A moment hierarchy for spins 1/2 on a trivalent cage of 2 triangles, 3 quadrilaterals and 6 hexagons

All 18 sites have spin s = 1/2. H = Σ J Sᵢ·Sⱼ over 27 bonds:
J = 1 on the path 1–2–…–18, 1–3, 1–9, 2–17, 4–7, 5–16, 6–13, 8–11, 10–18, 12–14, 15–18
It has 262,144 states and 12 site symmetries. Enclose its ground-state energy E₀.

Bounds are rounded outwards (lower ones down, upper ones up). Gaps and percentages come from the printed bounds.

Luttinger–Tisza. As a matrix, J + diag(μ) ⪰ 0 for μ = 2 on {1,2,3,12,13,14}, 2.93 on {4,6,9,11,15,17} and 2.8 on {5,7,8,10,16,18}. Then H + ½Σ μSᵢ² is a sum of squares, and E₀ ≥ −½Σ μ s(s+1) = −½(6×2×0.75 + 6×2.93×0.75 + 6×2.8×0.75) ≥ −17.3925. With s² instead, unentangled states have ⟨H⟩ ≥ −5.7975.

Or split H into solvable pieces and their symmetry images, and add up the minima. S(A) sums the spins on the sites A:
  0.5 S₁·S(2,3,9) ≥ −0.5×(1/2)×(3/2 + 1) = −0.625 [6 images]
  0.5 S₄·S(3,5,7) ≥ −0.5×(1/2)×(3/2 + 1) = −0.625 [6 images]
  0.5 S₅·S(4,6,16) ≥ −0.5×(1/2)×(3/2 + 1) = −0.625 [6 images]
Pairs in several pieces get their full J: 2×0.5 = 1 on 1–2, 1–9, 4–5, 5–16 (and pairs equivalent by symmetry). So E₀ ≥ −6×0.625 − 6×0.625 − 6×0.625 = −11.25. Luttinger–Tisza's optimum would make 0.5 S₄·S(3,5,7) ≈ −1.10, below its minimum.

Singlets on 1–9, 2–17, 3–4, 5–16, 6–13, 7–8, 10–18, 11–12, 14–15 give E₀ ≤ −9×0.75 = −6.75.

Matrix-product states of spin 0 keeping 10, 30, 100 and 126 multiplets (2 s) certify E₀ ≤ −9.1241, −9.2449, −9.2514 and −9.2514. From below, minimize ⟨H⟩ over moments that obey ⟨O†O⟩ ≥ 0 for O in a growing span of operators, and two commutator conditions that any ground state meets. Quadratics are Sᵢ·Sⱼ, Sᵢ×Sⱼ and the symmetric traceless tensors SᵢᵃSⱼᵇ. Gaps are relative to the best trial energy, −9.2514:
  the identity and the 18 spins, which is Luttinger–Tisza with the best μ (20 moments, <0.1 s): E₀ ≥ −17.3921, gap 88%
  + quadratics on the 27 bonds (115 moments, <0.1 s): E₀ ≥ −9.9783, gap 7.9%
  + quadratics on 69 pairs within distance 2 (478 moments, 0.5 s): E₀ ≥ −9.8255, gap 6.2%
  + quadratics on all 153 pairs (854 moments, 3 s): E₀ ≥ −9.5207, gap 2.9%
  + ⟨[H, Sᵢ·Sⱼ×Sₖ]⟩ = 0 (854 moments, 2 s): E₀ ≥ −9.5019, gap 2.7%
  + ⟨[O†, [H, O]]⟩ ≥ 0 (854 moments, 9 s): E₀ ≥ −9.4733, gap 2.4%
  + Sᵢ(Sⱼ·Sₖ) and Sᵢ·Sⱼ×Sₖ on connected sites (1918 moments, 14 s): E₀ ≥ −9.3320, gap 0.87%
So −0.51845 ≤ E₀/18 ≤ −0.51396. Entanglement gains at least −5.7975 + 9.2514 = 3.4539, and the enclosure's width, 0.0806, is 2.3% of that.

The quadratics gain 7.8714 in reaching −9.5207. That bound falls to −9.7003 (2% of the gain lost) without Sᵢ·Sⱼ, falls to −9.6264 (1% of the gain lost) without Sᵢ×Sⱼ and falls to −9.5365 (under 1% of the gain lost) without the tensors.

Uncertified mean ⟨Sᵢ·Sⱼ⟩ in the last relaxation (trial state in brackets), for 84 of the 153 pairs:
  distance 1: −0.213 (−0.207) on 6 pairs like 1–2, −0.454 (−0.464) on 6 pairs like 1–9, −0.347 (−0.337) on 12 pairs like 4–5, −0.388 (−0.393) on 3 pairs like 5–16
  distance 2: 0.101 (0.104) on 12 pairs like 1–4, 0.191 (0.192) on 12 pairs like 1–8, 0.189 (0.183) on 3 pairs like 4–6
  distance 3: −0.033 (−0.033) on 12 pairs like 1–5
  distance 4: 0.075 (0.073) on 12 pairs like 1–6
  distance 5: −0.095 (−0.097) on 6 pairs like 1–13
The pieces' gap of 22% arises as the trial state's unrounded correlations give 0.5 S₁·S(2,3,9) ≈ −0.44 against −0.625, 0.5 S₄·S(3,5,7) ≈ −0.57 against −0.625 and 0.5 S₅·S(4,6,16) ≈ −0.53 against −0.625.

With ⟨H⟩ at most the trial energy, quadratics and commutators certify that in any ground state ⟨Sᵢ·Sⱼ⟩, averaged over the 6 pairs like 1–2, is in [−0.246, −0.17], out of [−0.75, 0.25]. Likewise S(S+1) ≤ 2.1, so the total spin is at most 1.